Ground-state bootstrap of three planar rotors with nematic coupling

The angles φⱼ have period 2π, and nⱼ = −i ∂/∂φⱼ has no cut-off. H = n₁² + n₂² + n₃² + V, with
  V = −4 cos 3φ₁ − 4 cos 3φ₂ − 4 cos 3φ₃ − cos(2φ₁ − 2φ₃) − cos(2φ₂ − 2φ₃).
Bound the ground energy E₀ on both sides.

Bounds are rounded outwards (lower ones down, upper ones up). Gaps and growth factors come from the printed numbers.

The ground state is invariant under (φ₁, φ₂, φ₃) → (−φ₁, −φ₂, −φ₃) and (φ₁, φ₂) → (φ₂, φ₁). For an angle θ, write i[H, θ] = 2κm with [θ, m] = i, and V′ = i[m, V]. The stationarity of m sin tθ is the recursion 2κt⟨m cos tθ m⟩ = ⟨V′ sin tθ⟩ − ½κt³⟨cos tθ⟩. For instance, at t = 1:
  θ = 3φ₁: κ = 9, m = (1/3)n₁, V′ = (12 sin 3φ₁ + 2 sin(2φ₁ − 2φ₃))/3
    ⟨m cos θ m⟩ = (12 − 27⟨cos 3φ₁⟩ + 2⟨cos(φ₁ + 2φ₃)⟩ − 12⟨cos 6φ₁⟩ − 2⟨cos(5φ₁ − 2φ₃)⟩)/108
  θ = 2φ₁ − 2φ₃: κ = 8, m = 0.25n₁ − 0.25n₃, V′ = 3 sin 3φ₁ − 3 sin 3φ₃ + sin(2φ₁ − 2φ₃) + 0.5 sin(2φ₂ − 2φ₃)
    ⟨m cos θ m⟩ = (2 + 6⟨cos(2φ₁ + φ₃)⟩ + 6⟨cos(φ₁ + 2φ₃)⟩ − 16⟨cos(2φ₁ − 2φ₃)⟩ + ⟨cos(2φ₁ − 2φ₂)⟩ − 6⟨cos(5φ₁ − 2φ₃)⟩ − 6⟨cos(2φ₁ − 5φ₃)⟩ − 2⟨cos(4φ₁ − 4φ₃)⟩ − ⟨cos(2φ₁ + 2φ₂ − 4φ₃)⟩)/64
  θ = 3φ₃: κ = 9, m = (1/3)n₃, V′ = (12 sin 3φ₃ − 2 sin(2φ₁ − 2φ₃) − 2 sin(2φ₂ − 2φ₃))/3
    ⟨m cos θ m⟩ = (12 + 2⟨cos(2φ₁ + φ₃)⟩ + 2⟨cos(2φ₂ + φ₃)⟩ − 27⟨cos 3φ₃⟩ − 12⟨cos 6φ₃⟩ − 2⟨cos(2φ₁ − 5φ₃)⟩ − 2⟨cos(2φ₂ − 5φ₃)⟩)/108

For a real periodic F, H is the local energy ε = (H exp F)/exp F plus a positive form in the operators ∂ⱼ − ∂ⱼF. Take
  F = 0.35 cos 3φ₁ + 0.35 cos 3φ₂ + 0.33 cos 3φ₃ + 0.06 cos(2φ₁ − 2φ₃) + 0.06 cos(2φ₂ − 2φ₃)
  ∂₁F = −1.05 sin 3φ₁ − 0.12 sin(2φ₁ − 2φ₃)
  ∂₂F = −1.05 sin 3φ₂ − 0.12 sin(2φ₂ − 2φ₃)
  ∂₃F = −0.99 sin 3φ₃ + 0.12 sin(2φ₁ − 2φ₃) + 0.12 sin(2φ₂ − 2φ₃)
  ε = −1.62135 − 0.85 cos 3φ₁ − 0.1188 cos(2φ₁ + φ₃) − 0.126 cos(φ₁ + 2φ₃) − 0.85 cos 3φ₂ − 0.1188 cos(2φ₂ + φ₃) − 0.126 cos(φ₂ + 2φ₃) − 1.03 cos 3φ₃ − 0.52 cos(2φ₁ − 2φ₃) − 0.0144 cos(2φ₁ − 2φ₂) − 0.52 cos(2φ₂ − 2φ₃) + 0.55125 cos 6φ₁ + 0.55125 cos 6φ₂ + 0.49005 cos 6φ₃ + 0.126 cos(5φ₁ − 2φ₃) + 0.1188 cos(2φ₁ − 5φ₃) + 0.126 cos(5φ₂ − 2φ₃) + 0.1188 cos(2φ₂ − 5φ₃) + 0.0144 cos(4φ₁ − 4φ₃) + 0.0144 cos(2φ₁ + 2φ₂ − 4φ₃) + 0.0144 cos(4φ₂ − 4φ₃)
A sum of squares proves ε ≥ −4.9, so E₀ ≥ −4.9.

At level L, an operator O combines products of up to L of V's exponentials, and of up to L − 1 with one nⱼ. Every state has ⟨O†O⟩ ≥ 0, and the ground state is stationary and has ⟨O†[H, O]⟩ ≥ 0 too. The least and greatest ⟨H⟩ that they allow bound E₀, by exactly checked semidefinite duals. The gap is from the lower bound to the best trial energy, relative to the energy gained from V, −E₀ ≈ 2.73.

L | operators | lower, from ⟨O†O⟩ alone | lower | upper | gap | seconds
1 | 14 | −4.85 | −3.89 | none | 0.42 | 0.1
2 | 94 | −3.05 | −2.88 | 1.48 | 0.055 | 12

Trial states give E₀ ≤ −2.56 (a product state) and E₀ ≤ −2.73 (all |nⱼ| ≤ 13). With constraints left out at level 2:

restriction | lower | distance from the best trial energy grows by
no exponential multiplies an nⱼ | −3.12 | ×2.6
only multiples of one term's angle | −3.11 | ×2.5
no product of two exponentials | −3.24 | ×3.4

The constraints bound other means too. The last two columns are uncertified.

mean of | certified at level 2, with ⟨H⟩ ≤ the trial energy | an optimum of ⟨O†O⟩ ≥ 0 at level 1 | product state
cos(2φ₁ − 2φ₃) | [0.17, 0.52] | 0.57 | 0.33
cos 3φ₁ | [0.36, 0.51] | 0.53 | 0.44
cos 3φ₃ | [0.36, 0.54] | 0.54 | 0.47
n₁² | [0.71, 1.43] | 0.86 | 1.08

The harmonic approximation min V + ½Σω, with min V ≈ −14 and ω ≈ 8.49, 8.94, 9.80, gives −0.385, which is provably too high.